Ground-state phase diagram of the Ising model on the Lieb lattice

The infinite Lieb lattice consists of the integer points (x, y) with no odd coordinate (type A) or one (type B), with metric R² = x² + y². Each site has a spin σ = ±1, and H = Σ J σᵢσⱼ, counting each pair once, with couplings labelled by symmetry class.

class | R² | example | pairs per site
1 | 1 | (0,0) to (1,0), A–B | 4/3
3 | 4 | (0,0) to (2,0), A–A | 2/3
3′ | 4 | (−1,0) to (1,0), B–B, a site at its midpoint | 2/3
3″ | 4 | (0,1) to (2,1), B–B, no site at its midpoint | 2/3

Bound the ground-state energy per site, E₀, for all real J₁, J₃, J₃′ and J₃″.

With spatial averages C = ⟨σᵢσⱼ⟩, the energy per site is E = (4/3)J₁C₁ + (2/3)J₃C₃ + (2/3)J₃′C₃′ + (2/3)J₃″C₃″. An inequality that holds in every state of a small cluster can be averaged over all the cluster's symmetry images. That makes it a linear constraint on these moments in any configuration, periodic or not. Below, a, b, c, … are the values on a cluster's sites, in order, and brackets give the classes of their pairs.

On the straight row a (−1,0), b (0,0), c (1,0) [ab, bc in class 1; ac in 3′], ⟨(a−b+c)²⟩ = 3 − 4C₁ + 2C₃′ ≥ 1, as the sum is odd, so L₁ = 1 − 2C₁ + C₃′ ≥ 0.
On the straight row a (0,0), b (1,0), c (2,0) [ab, bc in 1; ac in 3], (a−b+c)² ≥ 1 gives L₂ = 1 − 2C₁ + C₃ ≥ 0.
On the sites of L₁, (a+b+c)² ≥ 1 gives L₃ = 1 + 2C₁ + C₃′ ≥ 0.
On the sites of L₂, (a+b+c)² ≥ 1 gives L₄ = 1 + 2C₁ + C₃ ≥ 0.
On the rectangle a (2,0), b (2,1), c (0,1), d (0,0) [ab, cd in 1; da in 3; bc in 3″], one of a = b, b ≠ c, c = d, d = a must fail. Their failure rates obey 2(1 − C₁)/2 + (1 + C₃″)/2 + (1 − C₃)/2 ≥ 1, or L₅ = 2 − 2C₁ − C₃ + C₃″ ≥ 0.
On the rectangle a (2,0), b (0,0), c (0,1), d (2,1) [bc, da in 1; ab in 3; cd in 3″], one of a = b, b ≠ c, c ≠ d, d ≠ a must fail. Their failure rates obey (1 − C₃)/2 + 2(1 + C₁)/2 + (1 + C₃″)/2 ≥ 1, or L₆ = 2 + 2C₁ − C₃ + C₃″ ≥ 0.

These, with the obvious 1 − C₃ ≥ 0, 1 − C₃′ ≥ 0, 1 + C₃″ ≥ 0 and 1 − C₃″ ≥ 0, enclose a polytope with 13 vertices. As E is linear, its least value at a vertex bounds E₀ from below.

vertex | k with Lₖ = 0 | C₁ | C₃ | C₃′ | C₃″ | E
I | 1, 2, 5 | 1 | 1 | 1 | 1 | (4J₁ + 2J₃ + 2J₃′ + 2J₃″)/3
II | 3, 4, 6 | −1 | 1 | 1 | 1 | (2J₃ + 2J₃′ + 2J₃″ − 4J₁)/3
III | 1, 3, 5, 6 | 0 | 1 | −1 | −1 | (2J₃ − 2J₃′ − 2J₃″)/3
IV | 2, 4 | 0 | −1 | 1 | 1 | (2J₃′ + 2J₃″ − 2J₃)/3
V | 1, 2, 3, 4 | 0 | −1 | −1 | −1 | (−2J₃ − 2J₃′ − 2J₃″)/3
VI | 2, 5 | 1/2 | 0 | 1 | −1 | (2J₁ + 2J₃′ − 2J₃″)/3
VII | 1, 2, 5 | 1/2 | 0 | 0 | −1 | (2J₁ − 2J₃″)/3
VIII | 5, 6 | 0 | 1 | 1 | −1 | (2J₃ + 2J₃′ − 2J₃″)/3
IX | 1, 3 | 0 | 1 | −1 | 1 | (2J₃ − 2J₃′ + 2J₃″)/3
X | 2, 4 | 0 | −1 | 1 | −1 | (2J₃′ − 2J₃ − 2J₃″)/3
XI | 1, 2, 3, 4 | 0 | −1 | −1 | 1 | (2J₃″ − 2J₃ − 2J₃′)/3
XII | 4, 6 | −1/2 | 0 | 1 | −1 | (2J₃′ − 2J₁ − 2J₃″)/3
XIII | 3, 4, 6 | −1/2 | 0 | 0 | −1 | (−2J₁ − 2J₃″)/3

Periodic structures realize these:
I: σ = +1 everywhere.
II: σ = −1 on type A and σ = +1 on type B.
III: σ = +1 only where x − y ≡ 1 mod 4 (6-site √2×√2 cell).
IV: σ = −1 only at (0,0), (0,1), (0,3), with periods (2,2), (2,−2) (6-site √2×√2 cell).
V: σ = −1 only where x − y ≡ 0, 3 mod 4 (6-site √2×√2 cell).
VI: σ = −1 only at (0,0), (1,0), (2,0), (3,0), (0,1), (0,3), with periods (4,0), (0,4) (12-site 2×2 cell).
VII: σ = −1 only at (0,0), (1,0), (2,0), (3,0), (0,1), (2,3), with periods (4,0), (0,4) (12-site 2×2 cell).
VIII: σ = +1 only at (1,0), (3,0), (0,1), (0,3), with periods (4,0), (0,4) (12-site 2×2 cell).
IX: σ = −1 only at (1,0), (0,1), (2,1), (1,2), with periods (4,0), (0,4) (12-site 2×2 cell).
X: σ = −1 only at (0,0), (1,0), (3,0), (0,1), (2,2), (0,3), with periods (4,0), (0,4) (12-site 2×2 cell).
XI: σ = −1 only at (0,0), (1,0), (0,1), (2,1), (1,2), (2,2), with periods (4,0), (0,4) (12-site 2×2 cell).
XII: σ = −1 only at (0,0), (2,0), (0,1), (1,2), (3,2), (0,3), with periods (4,0), (0,4) (12-site 2×2 cell).
XIII: σ = −1 only at (0,0), (1,0), (2,1), (0,2), (3,2), (2,3), with periods (4,0), (0,4) (12-site 2×2 cell).

As all 13 are realized, the bound is always exact. A realized vertex is a ground state wherever no adjacent vertex (in brackets) is lower, for example:
XI: J₁ + J₃ + J₃′ ≥ 0 (I), J₃ + J₃′ ≥ J₁ (II), J₃′ ≥ 0 (IV), J₃″ ≤ 0 (V), J₃ ≥ 0 (IX).
XII: J₃ + 2J₃″ ≥ J₁ (II), J₁ + J₃ ≥ 0 (VIII), J₁ ≥ J₃ (X), J₃′ ≤ 0 (XIII).
XIII: J₃ + J₃′ + 2J₃″ ≥ J₁ (II), J₁ + J₃ ≥ J₃′ (III), J₁ ≥ J₃ + J₃′ (V), J₃′ ≥ 0 (XII).

The last table starts from the box in which each moment has its own range, and admits the Lₖ by cluster size. It counts the region's vertices and those that a structure realizes. The searches whose results were kept took 0.4 s.

inequalities | vertices | realized | relative volume
none | 16 | 2 | 3.31
up to 3 sites | 10 | 8 | 1.10
up to 4 sites | 13 | 13 | 1.00